Is there a complete gap above band 1 of a hexagonal lattice with plane group p3m1?

An atom in the infinite continuum has H = −∇² + V with

V = −1.5 [sin x − sin y − sin(x − y)] + 0.6 [sin(3x − 2y) − sin(3x − y) + sin(2x − 3y) − sin(2x + y) − sin(x − 3y) + sin(x + 2y)].

The coordinates are the phases bᵢ·r of the cell's reciprocal basis, so ∇² = ∂x² + ∂x∂y + ∂y², with energies in units of ħ²b₁²/2m. Reciprocal vectors G = (h, j) have integer entries, and |G|² = h² + hj + j². Bound Δ = min E₂(k) − max E₁(k), over the whole Brillouin zone of the primitive cell.

Bounds are rounded outwards (lower ones down, upper ones up), and squared distances are rounded up. Percentages and bounds on Δ come from the printed numbers, unless marked “before rounding” or “by slope”.

Term by term V ≥ −(1.5×3 + 0.6×6) = −8.1, and subdividing the cell proves V ≥ v = −7.02. Treated as separate oscillators (uncertified), the wells give Δ ≈ 2.9.

well at (in units of π) | per primitive cell | V | curvatures κ | quanta √(2κ) | lowest level
(2/3, 4/3) | 1 | −7.01 | 12.9, 12.9 | 5.08, 5.08 | −1.93
(0.29, 0.58) | 3 | −2.47 | 4.44, 7.32 | 2.98, 3.83 | 0.94
(1.06, 0.12) | 3 | −0.45 | 1.26, 8.71 | 1.59, 4.17 | 2.43

Symmetry and time reversal leave 1/12 of the zone, a triangle with corners Γ = (0, 0), M = (1/2, 0) and K = (1/3, 1/3), where |k|² ≤ 1/3. Plane waves up to a cutoff give upper bounds. On the rest H(k) ≥ d(G) = (|G| − |k|max)² − 7.02. If every d exceeds −0.2, subtracting Σ V|G⟩⟨G|V/(d + 0.2) over them (Schur) gives a lower matrix, whose levels below −0.2 are lower bounds at every k. Where a coarse search puts the edges, the two matrices give:

G² up to | waves | least d | E₁ at K | E₂ at K
3 | 13 | (√4 − 0.577)² − 7.02 ≈ −5.0 | ≤ −2.03, no lower bound | ≤ −0.09, no lower bound
4 | 19 | (√7 − 0.577)² − 7.02 ≈ −2.7 | ≤ −2.41, no lower bound | ≤ −0.25, no lower bound
13 | 55 | (√16 − 0.577)² − 7.02 ≈ 4.7 | [−2.888, −2.818] | [−0.408, −0.379]
27 | 97 | (√28 − 0.577)² − 7.02 ≈ 15.2 | [−2.8456, −2.8432] | [−0.39222, −0.39137]
49 | 187 | (√52 − 0.577)² − 7.02 ≈ 37.0 | [−2.84465, −2.84464] | [−0.39194, −0.39193]

With 187 waves, the symmetry points and corners show that Δ ≤ −0.39 + 2.85 = 2.46:

k | levels for V = 0 | E₁ | E₂
Γ | 0, 1 (×6) | [−2.85, −2.84] | [−0.28, −0.27]
M | 1/4 (×2) | [−2.85, −2.84] | [−0.39, −0.38]
K | 1/3 (×3) | [−2.85, −2.84] | [−0.40, −0.39]

In between, use that H(k) − |k|² is affine in k. Cut the domain into six cells and freeze the lowest state of each centre. Its energy is at least E₁ and convex in k, so the corners prove E₁ ≤ −2.81:

corners | top Ritz value there
Γ, (1/4, 0), (1/12, 1/12) | −2.82, −2.82, −2.84
(1/12, 1/12), (1/4, 0), (1/6, 1/6) | −2.83, −2.83, −2.83
(1/6, 1/6), (1/3, 1/12), K | −2.82, −2.83, −2.81
(1/4, 0), (1/3, 1/12), (1/6, 1/6) | −2.83, −2.83, −2.83
(1/4, 0), M, (1/3, 1/12) | −2.82, −2.82, −2.84
(1/3, 1/12), M, K | −2.83, −2.82, −2.81

For E₂, cut the domain afresh, and in each cell add to the lower matrix a large multiple of the projector on the centre's lowest state. That has rank one, so the least eigenvalue μ is still at most E₂. For any point c, μ − |k − c|² is concave in k, so its least value at the corners bounds the whole cell. With rounded entries this gives E₂ ≥ −0.42:

corners | μ there | c | squared distance to c | least difference
Γ, (1/4, 0), (1/6, 1/6) | −0.31, −0.35, −0.37 | (0.14, 0.14) | 0.06, 0.02, 0.01 | −0.38
(1/6, 1/6), (1/3, 1/12), (1/4, 1/4) | −0.36, −0.38, −0.39 | (0.27, 0.21) | 0.02, 0.02, 0.01 | −0.40
(1/4, 0), M, (1/6, 1/6) | −0.35, −0.41, −0.36 | (0.43, 0.03) | 0.04, 0.01, 0.06 | −0.42
(1/4, 1/4), (1/3, 1/12), K | −0.39, −0.38, −0.40 | (0.33, 0.25) | 0.01, 0.03, 0.01 | −0.41
(1/3, 1/12), (5/12, 1/6), K | −0.39, −0.39, −0.40 | (0.33, 0.23) | 0.03, 0.01, 0.02 | −0.42
(1/3, 1/12), M, (5/12, 1/6) | −0.39, −0.39, −0.40 | (0.42, 0.12) | 0.02, 0.02, 0.01 | −0.41

Conversely, E₁ ≥ −2.84465 at K and E₂ ≤ −0.39193 there too, so Δ ≤ 2.45272. The slack is the distance to that, as a share of its size. Now bisect the worst cell repeatedly, each half keeping its parent's bound if that is better. Here the corner values and distances aren't rounded. For comparison, the last column uses only that √(E + 7.02) has slope at most 1 in k, with at least as many cells.

cells | max E₁ ≤ | min E₂ ≥ | Δ ≥ | slack | time | Δ ≥, by slope
1 + 1 | −2.72 | −0.48 | 2.24 | 8.7% | 79 ms | −0.74
6 + 6 | −2.816 | −0.408 | 2.408 | 1.8% | 0.5 s | 0.92
24 + 24 | −2.8377 | −0.3922 | 2.4455 | 0.29% | 2.5 s | 1.71
100 + 24 | −2.8430 | −0.3922 | 2.4508 | 0.078% | 4.0 s | 2.09
400 + 24 | −2.84435 | −0.39215 | 2.45220 | 0.021% | 9.2 s | 2.28

So 2.45220 ≤ Δ ≤ 2.45272, and the gap is complete. Before rounding, the cutoff's uncertainty in the two levels behind the upper bound makes up 1.3% of this interval. Discarding the cells whose bounds rule them out puts the minimum within 0.032 of K, up to symmetry. The oscillator estimate is about 1.2 times the gap.

The same proof at other depths gives:

V scaled by | max E₁ | min E₂ | Δ
0.25 | [−0.14, −0.13] | [0.28, 0.29] | [0.41, 0.43]
0.5 | [−0.88, −0.86] | [0.16, 0.17] | [1.02, 1.05]
0.75 | [−1.80, −1.78] | [−0.07, −0.06] | [1.71, 1.74]
1 | [−2.84465, −2.84435] | [−0.39215, −0.39193] | [2.45220, 2.45272]